A donor and its image at an impenetrable interface

Let r₁ and r₂ be the distances from z = −1 and z = 1 on the axis. An electron is kept to z > 0, with ψ = 0 on the boundary and H = −½∇² − 0.5/r₁ − 1/r₂ (its own image is neglected), in effective atomic units. Enclose E, the lowest level that is odd in y, in the continuum (y, z) plane.

Bounds are rounded outwards (lower ones down, upper ones up), as are the least and greatest ratios before they are added. Gaps come from the printed numbers.

Removing the wall and merging the charges gives E ≥ −1/2. Dropping the image and moving the wall up to the nucleus instead gives E ≤ −2/25.

With ξ, η = (r₁ ± r₂)/2 and ψ = y f(ξ)g(η), 2r₁r₂(H − ε)ψ/ψ = α(ξ) + β(η), where
  αf = (1 − ξ²)f″ − 3ξf′ − (2εξ² + 3ξ)f,
  βg = (η² − 1)g″ + 3ηg′ + (2εη² − η)g.
For positive f and g that vanish at the wall, min α + min β ≥ 0 proves E ≥ ε, and max α + max β ≤ 0 proves E ≤ ε, since (H − ε)ψ/ψ then has one sign (Barta). Write ε = −p²/2. Put t = (ξ − 1)/(ξ + 1) in f and η = 1 − t in g, with derivatives in t from now on. The form f = e^(−pξ)(ξ + 1)^σ u(t), with σ = 1.5/p − 1.5, keeps α bounded. When a quotient's numerator and denominator are expanded in t^j(1 − t)^(n − j), it is a weighted mean of the ratios of their coefficients.

At p = 0.669:
  99458αu = −(99458t − 198916t² + 99458t³)u″ − (149187 − 317439.608t − 97897t²)u′ − (164967.772062 + 91687t)u,
  u = 4 + t,
  α = (−809058.088248 − 214276.164062t + 6210t²)/[99458(4 + t)],
  with ratios −809058.088248/397832 ≈ −2.034, −1832392.340558/895122 ≈ −2.047, −1017124.25231/497290 ≈ −2.045.
  βg = −(2t − t²)g″ − (3 − 3t)g′ − (1.447561 − 1.895122t + 0.447561t²)g, and a finite β needs g″(1) = 0,
  g = (1 − t)(52 − 9t + 4t² − t³ + t⁴) = 52 − 61t + 13t² − 5t³ + 2t⁴ − t⁵,
  β = (107.726828 − 18.425607t + 32.880486t² − 54.943902t³ + 29.867073t⁴ + 2.342683t⁵ − 0.447561t⁶)/(52 − 9t + 4t² − t³ + t⁴),
  with ratios 107.726828/52 ≈ 2.072, 627.935361/303 ≈ 2.072, 1556.654871/739 ≈ 2.106, 2046.858532/965 ≈ 2.121, 1493.964633/712 ≈ 2.098, 583/282 ≈ 2.067, 99/47 ≈ 2.106.
Since −2.05 + 2.06 > 0, E ≥ −0.22379.

At p = 0.661:
  436921αu = −(436921t − 873842t² + 436921t³)u″ − (655381.5 − 1356824.124t − 453776.5t²)u′ − (757626.446759 + 426631.5t)u,
  u = 7 + 2t,
  α = (−6614148.127313 − 1788025.145518t + 54290t²)/[436921(7 + 2t)],
  with ratios −6614148.127313/3058447 ≈ −2.1626, −15016321.400144/6990736 ≈ −2.1480, −8347883.272831/3932289 ≈ −2.1229.
  βg = −(2t − t²)g″ − (3 − 3t)g′ − (1.436921 − 1.873842t + 0.436921t²)g,
  g = (1 − t)(51 − 9t + 4t² − t³ + t⁴) = 51 − 60t + 13t² − 5t³ + 2t⁴ − t⁵,
  β = (106.717029 − 21.501769t + 34.104767t² − 55.135422t³ + 29.941553t⁴ + 2.310763t⁵ − 0.436921t⁶)/(51 − 9t + 4t² − t³ + t⁴),
  with ratios 106.717029/51 ≈ 2.0925, 618.800405/297 ≈ 2.0835, 1527.351357/724 ≈ 2.1096, 2000.606536/945 ≈ 2.1170, 1454.901634/697 ≈ 2.0874, 566/276 ≈ 2.0507, 96/46 ≈ 2.0870.
Since −2.122 + 2.118 < 0, E ≤ −0.21846.

Polynomials fitted to flatten α and β do better, and are checked exactly. Numerical solutions guide the fits and each ε. The ranges are taken at ε ≈ E, and gaps are relative to the free level's binding 2/9 for charge 1.
degree | range of α | range of β | lower | upper | relative gap | seconds
2 | 9.8e-5 | 1.4 | −0.258 | −0.174 | 0.38 | 0.2
3 | 6.6e-6 | 0.22 | −0.226 | −0.212 | 0.063 | 0.1
4 | 5.9e-7 | 0.073 | −0.2232 | −0.2191 | 0.018 | 0.1
6 | 1.2e-8 | 0.0029 | −0.22130 | −0.22113 | 7.7e-4 | 0.2
8 | 4.0e-10 | 1.2e-4 | −0.2212225 | −0.2212161 | 2.9e-5 | 0.2
11 | 4.5e-12 | 8.5e-7 | −0.221219387 | −0.221219339 | 2.2e-7 | 0.2
α and β approach the separation constants −2.092 and 2.092 (uncertified).

Varying the nucleus's z:
nucleus's z | lower | upper
0.7 | −0.20562 | −0.20561
0.9 | −0.21588 | −0.21587
1 | −0.22122 | −0.22121
1.4 | −0.24173 | −0.24172